Ranking 4 shapes of H₆⁵⁺

Shape I: Sites 1–6 are fixed in the xy plane at (0,1), (1,0), (2,1), (4,1), (5,2) and (6,1), with x in units of 0.8 and y in units of 0.8√3.
Shape II: Sites 1–6 are fixed in the xy plane at (0,0), (1,1), (2,0), (3,1), (5,1) and (6,0), with x in units of 0.8 and y in units of 0.8√3.
Shape III: Sites 1–6 are fixed in the xy plane at (0,0), (0,2), (1,1), (2,0), (2,2) and (3,1), with x in units of 0.8 and y in units of 0.8√3.
Shape IV: Sites 1–6 are fixed in the xy plane at (0,0), (1,1), (2,2), (4,2), (6,2) and (8,2), with x in units of 0.8 and y in units of 0.8√3.
Each site holds a proton. An electron in ℝ³ has H = −½Δ − Σ Zᵢ/rᵢ in atomic units, Zᵢ being the 6 charges and rᵢ its distances to them. How do I, II, III and IV rank by the ground energy E, and by E + U with the nuclear repulsion U?

Bounds are rounded outwards (lower ones down, upper ones up). Differences and the percentage come from the printed bounds.

First, each one's point group, its repulsion, and the upper bound from an atomic orbital exp(−Zᵢrᵢ) on the best site:
I (C₂h): U = 7/1.6 + 2/√7.68 + 2/3.2 + 3/√17.92 + 1/4.8 is in [6.6387, 6.6388]. Site 3 feels the potential 3/1.6 + 1/2.77 + 1/3.2 ≈ 2.55, and gives E ≤ −2.84.
II (Cs): U = 7/1.6 + 3/√7.68 + 2/3.2 + 2/√17.92 + 1/4.8 is in [6.7633, 6.7634]. Site 4 feels the potential 3/1.6 + 2/2.77 ≈ 2.60, and gives E ≤ −2.88.
III (C₂v): U = 9/1.6 + 4/√7.68 + 2/3.2 is in [7.6933, 7.6934]. Site 3 feels the potential 5/1.6 ≈ 3.13, and gives E ≤ −3.29.
IV (Cs): U = 5/1.6 + 1/√7.68 + 3/3.2 + 2/√17.92 + 1/4.8 + 1/√30.72 + 1/√33.28 + 1/√48.64 is in [5.6012, 5.6013]. Site 4 feels the potential 2/1.6 + 1/2.77 + 1/3.2 + 1/4.23 ≈ 2.16, and gives E ≤ −2.51.

By Lieb's monotonicity theorem, E can't fall if none of the 15 distances shrinks.
E(I) ≤ E(IV): going from one to the other stretches R₁₃ from 1.6 to 3.2, R₁₄ from 3.2 to 4.23, R₁₅ from 4.23 to 5.54, R₁₆ from 4.8 to 6.97, R₂₆ from 4.23 to 5.77, R₃₅ from 2.77 to 3.2 and 2 more.
E(II) ≤ E(IV): going from one to the other stretches R₁₃ from 1.6 to 3.2, R₁₄ from 2.77 to 4.23, R₁₅ from 4.23 to 5.54, R₁₆ from 4.8 to 6.97, R₂₄ from 1.6 to 2.77, R₂₅ from 3.2 to 4.23 and 4 more.
E(III) ≤ E(II): sending III's sites 1–6 to II's 1, 6, 2, 3, 5, 4 stretches R₁₂ from 2.77 to 4.8, R₁₅ from 3.2 to 4.23, R₂₃ from 1.6 to 4.23 and R₃₅ from 1.6 to 3.2.

Write E = −k²/2. Relative to −½Δ + k²/2, each k/rᵢ has the eigenvalue 1/n on the nth shell of Sturmians (hydrogen orbitals with exponent k) about its site. Raising these to 1/(N+1) past shell N can only strengthen the attraction, and dropping them only weaken it, so finite matrices enclose E (Birman–Schwinger). The table has these enclosures, and how many of the 6 pairs they order.
N | I | II | III | IV | by E | by E+U | time
2 | [−3.97, −2.02] | [−4.03, −2.16] | [−4.13, −2.44] | [−3.85, −1.68] | 0 | 0 | 60 ms
4 | [−3.23, −2.82] | [−3.36, −2.95] | [−3.66, −3.48] | [−2.93, −2.33] | 4 | 5 | 80 ms
6 | [−3.145, −3.061] | [−3.281, −3.203] | [−3.630, −3.601] | [−2.79, −2.61] | 6 | 5 | 0.2 s
8 | [−3.133, −3.107] | [−3.270, −3.246] | [−3.624, −3.611] | [−2.758, −2.708] | 6 | 5 | 0.8 s
10 | [−3.129, −3.116] | [−3.266, −3.255] | [−3.6216, −3.6146] | [−2.751, −2.728] | 6 | 6 | 3.0 s

With the best bounds above, the differences in E are II − III in [0.348, 0.367], I − II in [0.126, 0.150] and IV − I in [0.365, 0.401]. So III < II < I < IV. The widest enclosure is 2.7% of the least difference between III and IV, 0.8636. The differences in E + U are II − IV in [0.624, 0.659], I − II in [0.001, 0.026] and III − I in [0.548, 0.570]. So IV < II < I < III. II beats I although its nuclei repel more.